The Ising ferromagnet in a field on a three-dimensional net with coordination 6, from its Lee–Yang zeros

The infinite net has sites A, B and C in each cell (r₁,r₂,r₃). The bonds are A–B, A–B(0,−1,0), A–B(0,−1,−1), A–C, A–C(0,0,−1), A–C(0,−1,−1), B–B(1,0,0), B–C(−1,0,0), C–C(1,0,0) and their translates, where a bare letter means cell 0. Relative to all spins up, each bond of unlike spins has weight u = e^(−2βJ) = 4/5, and each down spin z = e^(−2βh) = 1/3. Bound p = lim (ln Z)/N per site.

Bounds, including that on the zeros' angle, are rounded outwards (lower ones down, upper ones up). Gaps come from the printed numbers.

By Lee and Yang all zeros lie at z = e^(iθ), so p is the mean of g(x) = ½ ln(4/9 + (1/3)x) over x = 2 − 2cos θ in [0, 4], and g's derivatives alternate in sign. The cluster expansion p = Σ bₖzᵏ gives cₖ = ⟨cos kθ⟩ = −k bₖ, and then ⟨x⟩ = 2 − 2c₁, ⟨x²⟩ = 6 − 8c₁ + 2c₂, and so on.

A cell has three sites of coordination 6, nine bonds, no triangles and eight four-rings. Expanding the density of down spins on Weitz's tree of self-avoiding walks gives:
b₁ = u⁶, so c₁ ≈ −0.2621
b₂ = 3u¹⁰ − (7/2)u¹², so c₂ ≈ −0.1632
b₃ = 15u¹⁴ − 36u¹⁶ + (64/3)u¹⁸, so c₃ ≈ −0.09211
b₄ = (8/3)u¹⁶ + (253/3)u¹⁸ − (661/2)u²⁰ + (1219/3)u²² − (1957/12)u²⁴, so c₄ ≈ −0.04776
b₅ = (4/3)u¹⁸ + (104/3)u²⁰ + (1426/3)u²² − (8684/3)u²⁴ + (16864/3)u²⁶ − (13960/3)u²⁸ + (21233/15)u³⁰, so c₅ ≈ −0.01145
b₆ = (1/3)u²⁰ + 29u²² + (964/3)u²⁴ + (7304/3)u²⁶ − (145459/6)u²⁸ + (202385/3)u³⁰ − 87026u³² + (163043/3)u³⁴ − (39977/3)u³⁶, so c₆ ≈ 0.01191
The next cₖ are about 0.0250, 0.0281.

For k = 0, 1, …, the moments mₖ = ⟨xᵏ⟩ begin 1, 39442/15625, then about 7.77073, 26.0900, 91.5987, 330.288. The means of (4 − x)xᵏ begin 23058/15625, then about 2.32642, 4.99290, 12.7614, 36.1067. These means, and the rules and series below, use the unrounded cₖ.

A Gauss, Radau or Lobatto rule replaces the spectrum by a few weighted nodes with the same moments up to order K, fixing none, one or both ends of x's range as nodes. The others are the roots of a polynomial that is orthogonal under the weight which vanishes at those ends. The rule integrates a Hermite interpolant of g, whose remainder has one sign, so rules with a node at 0 give lower bounds and the others upper bounds.
K = 1: Lobatto gives 0.3689 g(0) + 0.63107 g(4) ≈ −0.1496 + 0.1815, so p ≥ 0.031.
   Gauss gives g(2.524), so p ≤ 0.126.
K = 2: Radau gives 0.1800 g(0) + 0.8200 g(3.078) ≈ −0.073 + 0.158, so p ≥ 0.085.
   Radau gives 0.6089 g(1.576) + 0.3911 g(4) ≈ −0.009 + 0.113, so p ≤ 0.104.
K = 3: Lobatto gives 0.09793 g(0) + 0.58473 g(2.1462) + 0.31734 g(4) ≈ −0.03971 + 0.04335 + 0.09129, so p ≥ 0.0949.
   Gauss, from the roots of x² − 4.6289x + 3.9140, gives 0.41265 g(1.1133) + 0.58735 g(3.5156) ≈ −0.04207 + 0.14101, so p ≤ 0.0990.
K = 4: Radau, from the roots of x² − 5.202845x + 5.680764, gives 0.0559819 g(0) + 0.4391535 g(1.559005) + 0.504865 g(3.64384) ≈ −0.02270 − 0.00802 + 0.12779, so p ≥ 0.09707.
   Radau, from the roots of x² − 3.689757x + 2.433413, gives 0.299012 g(0.859910) + 0.458733 g(2.82985) + 0.242255 g(4) ≈ −0.04683 + 0.07516 + 0.06969, so p ≤ 0.09802.

Gaps are relative to the last row's midpoint, p ≈ 0.0977.
K | p ≥ | p ≤ | gap/p
5 | 0.09757 | 0.09781 | 0.25%
6 | 0.097695 | 0.097755 | 0.061%
7 | 0.097726 | 0.097742 | 0.016%
8 | 0.0977345 | 0.0977387 | 0.0043%
These rules and 8 exact moments took 4 s. The cluster expansion begins with about 0.08738 + 0.009067 + 0.001137 + 0.0001474 ≈ 0.09773. Over a range of z, K = 8 gives:
z | p ≥ | p ≤
1/10 | 0.027062 | 0.027063
1/4 | 0.071163 | 0.071165
1/3 | 0.097734 | 0.097739
1/2 | 0.15596 | 0.15608
3/4 | 0.2564 | 0.2586
9/10 | 0.3208 | 0.3287

The magnetization is M = ⟨(8/9)/(4/9 + (1/3)x)⟩. That function's derivatives have the opposite signs, so the K = 8 rules swap sides and give 0.780920 ≤ M ≤ 0.780989. The lowest node of the upper rule for p, x = 0.486, proves that zeros come within 0.713 radians of z = 1.